Electron capture from Be³⁺ (n = 2) into F⁸⁺ (n = 4)

An electron in ℝ³ has H = −½Δ − 9/r_A − 4/r_B in atomic units, with A and B fixed R apart. In ξ = (r_A+r_B)/R and η = (r_B−r_A)/R, the level 5gσ of FBe¹²⁺ has axial angular momentum m = 0, no node in ξ and 4 nodes in η, and 6hσ has one more in η (the names are those of the united atom). How close do their energies E come for 7 ≤ R ≤ 11?

Bounds are rounded outwards (lower ones down, upper ones up). Percentages and the tables' bounds on the gap come from the printed numbers.

A's n = 4 parabolic state with n₁ = 0, n₂ = 3 has E ≈ −81/32 − 4/R − 8/R² − 416/(27R³), and B's n = 2 state with n₂ = 1 has E ≈ −2 − 9/R − 27/(4R²) − 27/(8R³). To order 1/R these uncertified curves meet at 5/(17/32) = 9.41, and with all their terms at 8.86. Their combinations have 3 + 1 = 4 or 5 nodes in η.

With E = −2p²/R², 2r_Ar_B(H−E) is the sum of X = −∂(ξ²−1)∂ + p²(ξ²−1) − 13Rξ on ξ > 1 and Y = −∂(1−η²)∂ + p²(1−η²) − 5Rη on |η| < 1. Both levels use X's lowest eigenvalue α, with Y's fifth or sixth β. Those never coincide, so 5gσ and 6hσ can't cross. As α + β grows with p and vanishes at a level, the level is above a trial energy exactly when α + β > 0 there. On Laguerre and Legendre series, X and Y are diagonal plus a sum of squares. Dropping the squares beyond a cut gives exact floors under α and β, and zeroing the coefficients beyond it gives ceilings.
At R = 8.81 and p = 11.01, 5gσ has α ≤ −97.18 and β ≤ 97.14, so α + β ≤ −0.04, and 6hσ has α ≥ −97.19 and β ≥ 97.29, so α + β ≥ 0.1. In Y, 121.2(1−η²) − 44.05η crests at η = −0.18 with the value 125.2, 28.1 above 5gσ's β ≈ 97.1, so the electron has to tunnel from B to A.

At 8.81, cuts at N Laguerre and L Legendre terms give:
N | L | 5gσ | 6hσ | apart by at least | time
2 | 9 | [−11.7, −3.0] | [−5.7, −2.6] | overlap | 6 ms
2 | 11 | [−5.65, −3.12] | [−3.35, −2.92] | overlap | 7 ms
2 | 13 | [−3.30, −3.12] | [−3.14, −3.08] | overlap | 8 ms
2 | 15 | [−3.145, −3.124] | [−3.130, −3.116] | overlap | 8 ms
3 | 17 | [−3.12614, −3.12570] | [−3.11827, −3.11795] | 0.00743 | 9 ms
3 | 19 | [−3.12579, −3.12575] | [−3.11803, −3.11799] | 0.00772 | 9 ms

From 7 to 11 the two trade places. The last column has each one's probability (uncertified) of being on B's side of the crest in Y's potential.
R | 5gσ | 6hσ | gap ≤ | on B
7 | [−3.47, −3.46] | [−3.34, −3.33] | 0.14 | 0.89, 0.12
8.5 | [−3.169, −3.168] | [−3.150, −3.149] | 0.020 | 0.89, 0.11
8.7 | [−3.1398, −3.1397] | [−3.1298, −3.1297] | 0.011 | 0.72, 0.28
8.81 | [−3.125756, −3.125755] | [−3.117998, −3.117997] | 0.00776 | 0.41, 0.59
8.9 | [−3.1162, −3.1161] | [−3.1072, −3.1071] | 0.0091 | 0.17, 0.83
9.2 | [−3.090, −3.089] | [−3.069, −3.068] | 0.022 | 0.01, 0.99
11 | [−2.977, −2.976] | [−2.880, −2.879] | 0.098 | <0.01, >0.99

A table says nothing between its rows, but the product RE falls as R grows, by the virial theorem. So on a stretch [x, y] the gap is at least (y × 6hσ's floor at y − x × 5gσ's ceiling at x)/y. For instance,
on [10.67, 11], (10.67×2.993 − 11×2.88)/11 ≥ 0.0232;
on [10.39, 10.67], (10.39×3.009 − 10.67×2.909)/10.67 ≥ 0.0210;
on [10.16, 10.39], (10.16×3.022 − 10.39×2.936)/10.39 ≥ 0.0191;
on [8.8179, 8.8271], (8.8179×3.1248 − 8.8271×3.1161)/8.8271 ≥ 0.00544;
on [8.8088, 8.8179], (8.8088×3.1258 − 8.8179×3.1171)/8.8179 ≥ 0.00547;
on [8.7996, 8.8088], (8.7996×3.1269 − 8.8088×3.1182)/8.8088 ≥ 0.00543;
on [7.05, 7.36], (7.05×3.454 − 7.36×3.282)/7.36 ≥ 0.0265;
on [7, 7.05], (7×3.46 − 7.05×3.33)/7.05 ≥ 0.105.
59 stretches prove a gap of at least 0.00500, 100 stretches (1.2 s) prove 0.00700, and 237 stretches (2.8 s) prove 0.00765. So the least gap is in [0.00765, 0.00776], which fixes it to 1.4%; its top end is 0.39% of Be³⁺'s n = 2 binding energy.

The slopes of the two series differ by 5/R² − 2.5/R³ − 36.1/R⁴ = 0.0548 at R = 8.81. With that, Landau–Zener theory (no bound) gives even odds of capture in one passage at the radial speed π(0.00776)²/(2 ln 2 × 0.0548) = 0.0025.